A strict-correlation bound on the ground state of four electrons hopping on 8 sites of a triangular lattice

A finite lattice model has four spin-polarized electrons, at most one per site. Along two unit vectors at 60°, the sites are A (2,0), B (1,1), C (2,1), D (0,2), E (1,2), F (2,2), G (3,2), H (1,3):

    A
   B C
  D E F G
     H

The gate-screened pair energy 100(1/r − 1/√(r² + 4)) is rounded to w = 55, 20, 15, 8, 6 at squared distances r² = 1, 3, 4, 7, 9. An attraction −w to each of A, B and E (−80 on the site itself) gives the rounded site energies v = A −155, B −190, C −165, D −125, E −155, F −90, G −31, H −78. With n_i counting the particles on site i, the Hamiltonian is Ĥ = T + Σ v_i n_i + W, where W is the total repulsion and T hops with amplitude −t = −8 along the bonds AB, AC, BC, BD, BE, CE, CF, DE, EF, EH, FG, FH. E₀ is its lowest eigenvalue.

Bounds are rounded outwards (lower ones down, upper ones up). Gaps come from the printed numbers.

The pair energies are
   B  C  D  E  F  G  H
A 55 55 15 20 15  8  8
B    55 55 55 20  8 15
C       20 55 55 20 20
D          55 15  6 20
E             55 15 55
F                55 55
G                   20

Upper bounds. Without hopping, a best configuration (list of occupied sites) is ABDF, with repulsion 55 + 15 + 15 + 55 + 20 + 15 = 175 and site energy −560, so E₀ ≤ −385. A trial vector from diagonalizing 70 states gives E₀ ≤ −408.49, with ⟨n⟩ = A 1.00, B 0.64, C 0.48, D 0.86, E 0.23, F 0.33, G 0.02, H 0.45 (rounding makes them total 4.01). Gaps are relative to the 23.49 that hopping gains.

Lower bounds. For any potential u, Ĥ = (T + Σ (v_i + u_i) n_i) + (W − Σ u_i n_i). The first part describes free fermions, and is at least the sum of its lowest filled levels, which are rounded down here. The second is classical, and is at least its minimum over the 70 configurations.
1. Take u = 0. The filled levels sum to −198.56 − 167.05 − 156.97 − 147.68 = −670.26. The classical minimum is 77, at ADGH. So E₀ ≥ −593.26 (gap 787%).
2. Take u = −v, which leaves bare hopping. The filled levels sum to −27.88 − 11.71 − 5.61 − 0.74 = −45.94. The classical minimum is 175 − 560 = −385, at ABDF (tied with ACDH). So E₀ ≥ −430.94 (gap 96%).
3. Take the mean field of the trial occupations, Σ_{j≠i} w_ij ⟨n_j⟩, rounded and shifted: u = (30, 97, 90, 29, 114, 48, 0, 18). The filled levels sum to −129.03 − 104.30 − 87.54 − 75.36 = −396.23. The classical minimum is 208 − 301 = −93, at BCEG. So E₀ ≥ −489.23 (gap 344%).
4. Maximize over u, which is Kohn–Sham theory with the strictly correlated functional, and round: u = (102, 149, 128, 80, 125, 59, 0, 43). The filled levels sum to −66.87 − 52.63 − 47.31 − 35.84 = −202.65. The classical minimum is 175 − 390 = −215, at ABDF (tied with ABEF, ABEG, ACDE, ACDH and BCDH). So E₀ ≥ −417.65 (gap 39%).

Before u is rounded, mixtures of the free ground states and of the classical minima share one density, A 0.98, B 0.48, C 0.54, D 0.81, E 0.26, F 0.37, G 0.09, H 0.46 (uncertified; rounding makes them total 3.99). The determinant of the filled levels is itself a trial state, with energy at most −401.0. The gap of 9.16 has two sources: the trial vector lies 3.24 above step 4's sum of levels and 5.92 above its classical minimum. Eight of the vector's likeliest configurations are
configuration | repulsion W | Σu | W − Σu above its minimum | probability
ABDF | 55 + 15 + 15 + 55 + 20 + 15 = 175 | 390 | 0 | 0.236
ACDH | 55 + 15 + 8 + 20 + 20 + 20 = 138 | 353 | 0 | 0.216
ABDH | 55 + 15 + 8 + 55 + 15 + 20 = 168 | 374 | 9 | 0.149
ABDE | 55 + 15 + 20 + 55 + 55 + 55 = 255 | 456 | 14 | 0.076
ACDE | 55 + 15 + 20 + 20 + 55 + 55 = 220 | 435 | 0 | 0.064
ABCH | 55 + 55 + 8 + 55 + 15 + 20 = 208 | 422 | 1 | 0.053
ACDF | 55 + 15 + 15 + 20 + 55 + 15 = 175 | 369 | 21 | 0.052
ABCD | 55 + 55 + 15 + 55 + 55 + 20 = 255 | 459 | 11 | 0.038

Changing the hopping, with u optimized anew and each gap relative to that hopping's gain:
t | E₀ ≥, with u = 0 | E₀ ≥, best u | E₀ ≤ | gap
1 | −588.1 | −388.01 | −385.89 | 238%
3 | −588.8 | −395.84 | −390.84 | 86%
8 | −593.3 | −417.65 | −408.49 | 39%
10 | −596.0 | −426.75 | −416.28 | 33%
30 | −646.1 | −521.04 | −502.50 | 16%
100 | −966.0 | −894.59 | −878.22 | 3.3%